Temple's bound by hand for the lowest S level of charges −1, −1, +4 with masses 4, 1, 16

Particles 1, 2 and 3 have charges −1, −1, +4 and masses 4, 1, 16, and move in continuous space. With ħ = 1,
H = p₁²/8 + p₂²/2 + p₃²/32 − 4/r₁ − 4/r₂ + 1/r₁₂,
where r₁ and r₂ are measured from particle 3 and p₃ = −p₁ − p₂.
The S sector has L = 0 and even parity. Its continuum starts at E∞ = −25.6, the 1s energy of the pair (1, 3), whose reduced mass is 3.2. Enclose its lowest level E₁ with a single exponential, relative to the binding energy B = E∞ − E₁.

Bounds are rounded outwards (lower ones down, upper ones up). Gaps and the final percentages come from the printed numbers.

Removing the recoil. Particle 3's kinetic energy and a share of particle 1's attraction form a hydrogenic problem, so p₃²/32 − 0.8/r₁ ≥ −16 × 0.8²/2. That leaves an atom with a fixed centre:
H ≥ H′ = p₁²/8 + p₂²/2 − 3.2/r₁ − 4/r₂ + 1/r₁₂ − 5.12

The next level. Removing the positive term 1/r₁₂ lowers the first levels to −33.6 (1s1s), −27.6 (1s2s) and −26.488… (1s3s). On 1s1s and 1s2s, r₁₂ has the matrix D ≈ [0.3975, −0.1352; −0.1352, 1.506], and by Cauchy–Schwarz 1/r₁₂ is at least the operator that is D⁻¹ on them and 0 elsewhere (Bazley's projection). Adding D⁻¹ to their energies gives [−31.005, 0.233; 0.233, −26.915], with eigenvalues −31.018 and −26.902. 1s3s and the higher states stay put, so, rounding down, E₂ ≥ −26.91. With no level in between, (H − E₁)(H + 26.91) ≥ 0, which is Temple's E₁ ≥ ⟨H⟩ − σ²/(−26.91 − ⟨H⟩) for a state with ⟨H⟩ < −26.91 and variance σ².

An uncorrelated function. Take φ = exp(−12.8r₁ − 3.2r₂), with θᵢ the angle at particle i:
Hφ/φ = −31.04 − 0.6/r₂ + 1/r₁₂ − 2.56 cos θ₃.
Here ⟨1/r₂⟩ = 3.2, ⟨1/r₁₂⟩ = 2.9696 and ⟨cos θ₃⟩ = 0, so ⟨H⟩ ≈ −31.0400 − 1.9200 + 2.9696 = −29.9904, which rounds up to −29.990. Also ⟨1/r₁₂²⟩ = 139264/5625 − (524288/84375) ln(4) ≈ 16.144, ⟨1/r₂²⟩ = 20.48, ⟨1/(r₂r₁₂)⟩ = 14.7456, ⟨cos² θ₃⟩ = 1/3 and ⟨cos θ₃/r₁₂⟩ = 0.4096. The covariances of 1/r₂, 1/r₁₂ and cos θ₃ are
[10.24, 5.243, 0; 5.243, 7.325, 0.4096; 0, 0.4096, 0.3333].
Weighted by the coefficients in Hφ/φ, the diagonal gives 3.69 + 7.33 + 2.18 and the cross terms −8.39, so σ² ≈ 4.81. Subtracting 4.81/3.08 gives −31.552 ≤ E₁ ≤ −29.990.

A correlated function. Take φ = exp(−12.8r₁ − 3.4r₂ + 0.2r₁₂):
Hφ/φ = −31.76625 − 0.3875/r₂ + 0.75/r₁₂ + 0.64 cos θ₁ + 0.68 cos θ₂ − 2.72 cos θ₃.
Here ⟨1/r₂⟩ = 14256/4435, ⟨1/r₁₂⟩ = 13104/4435, ⟨cos θ₁⟩ = 13991/56768, ⟨cos θ₂⟩ = 823/887 and ⟨cos θ₃⟩ = −823/56768, so ⟨H⟩ ≈ −31.76625 − 1.24559 + 2.21601 + 0.15773 + 0.63094 + 0.03943 = −29.96773, which rounds up to −29.967. The covariances of 1/r₂, 1/r₁₂, cos θ₁, cos θ₂ and cos θ₃ are
[10.450, 5.2303, 0.40862, −0.29305, 0.0045789; 5.2303, 7.1654, −0.061121, −0.23010, 0.40862; 0.40862, −0.061121, 0.31580, −0.017977, −0.29105; −0.29305, −0.23010, −0.017977, 0.030087, −0.022895; 0.0045789, 0.40862, −0.29105, −0.022895, 0.33256].
Weighted by the coefficients in Hφ/φ, the diagonal gives 1.56913 + 4.03054 + 0.12935 + 0.01391 + 2.46041 and the cross terms −3.95688, so σ² ≈ 4.2465. Subtracting 4.2465/3.057 gives −31.357 ≤ E₁ ≤ −29.967.

For scale, a separate calculation with 91 Hylleraas terms gives −30.04795 ≤ E₁ ≤ −30.04761, whose upper end gives B ≈ 4.45. These are several choices of exp(−αr₁ − βr₂ + γr₁₂), some tuned on a coarse grid:
choice | α, β, γ | E₁ ≤ | σ² | E₁ ≥ | gap/B
hydrogenic | 12.8, 64/17, 0 | −29.709 | 9.411 | −33.072 | 0.76
tuned for ⟨H⟩ at γ = 0 | 12.8, 3, 0 | −30.014 | 4.89 | −31.590 | 0.35
tuned for Temple at γ = 0 | 12.8, 3.2, 0 | −29.990 | 4.81 | −31.552 | 0.35
tuned for ⟨H⟩ | 12.8, 2.8, −0.15 | −30.017 | 6.336 | −32.057 | 0.46
tuned for Temple | 12.8, 3.4, 0.2 | −29.967 | 4.2465 | −31.357 | 0.31
exact cusps | 12.8, 64/17, 0.8 | −29.832 | 9.855 | −33.205 | 0.76

One more term, ψ = (1 + t f) exp(−12.8r₁ − 3.4r₂ + 0.2r₁₂), with t chosen for the lower bound:
f | t | E₁ ≤ | σ² | E₁ ≥ | gap/B
r₁₂² | −0.24 | −29.901 | 3.747 | −31.154 | 0.28
r₁r₂ cos θ₃ | 0.99 | −30.012 | 2.22 | −30.728 | 0.16
(r₁ − r₂)² | 0.086 | −29.9813 | 4.0904 | −31.314 | 0.30
r₂² | 1 | −29.838 | 3.37 | −30.989 | 0.26
The table leaves out f = r₁₂, r₁r₂, r₁, r₂ and (r₁₂ − r₂), each of which removes under 3% of the lower bound's error. For f = r₁r₂ cos θ₃, in Lehmann's form, E₁ ≥ −26.91 + ‖(H + 26.91)ψ‖²/⟨ψ|H + 26.91|ψ⟩ ≈ −26.91 − (13.596 − 3.5408t + 1.7818t²)/(3.0577 + 0.092493t − 0.049420t²), which at t = 0.99 is at least −30.728.

Measured from −30.04761, that function's upper bound is 0.80% of B higher and its lower bound 15% lower, against 80% without repulsion. Bazley's small matrix itself gives E₁ ≥ −31.02, which is 22% lower.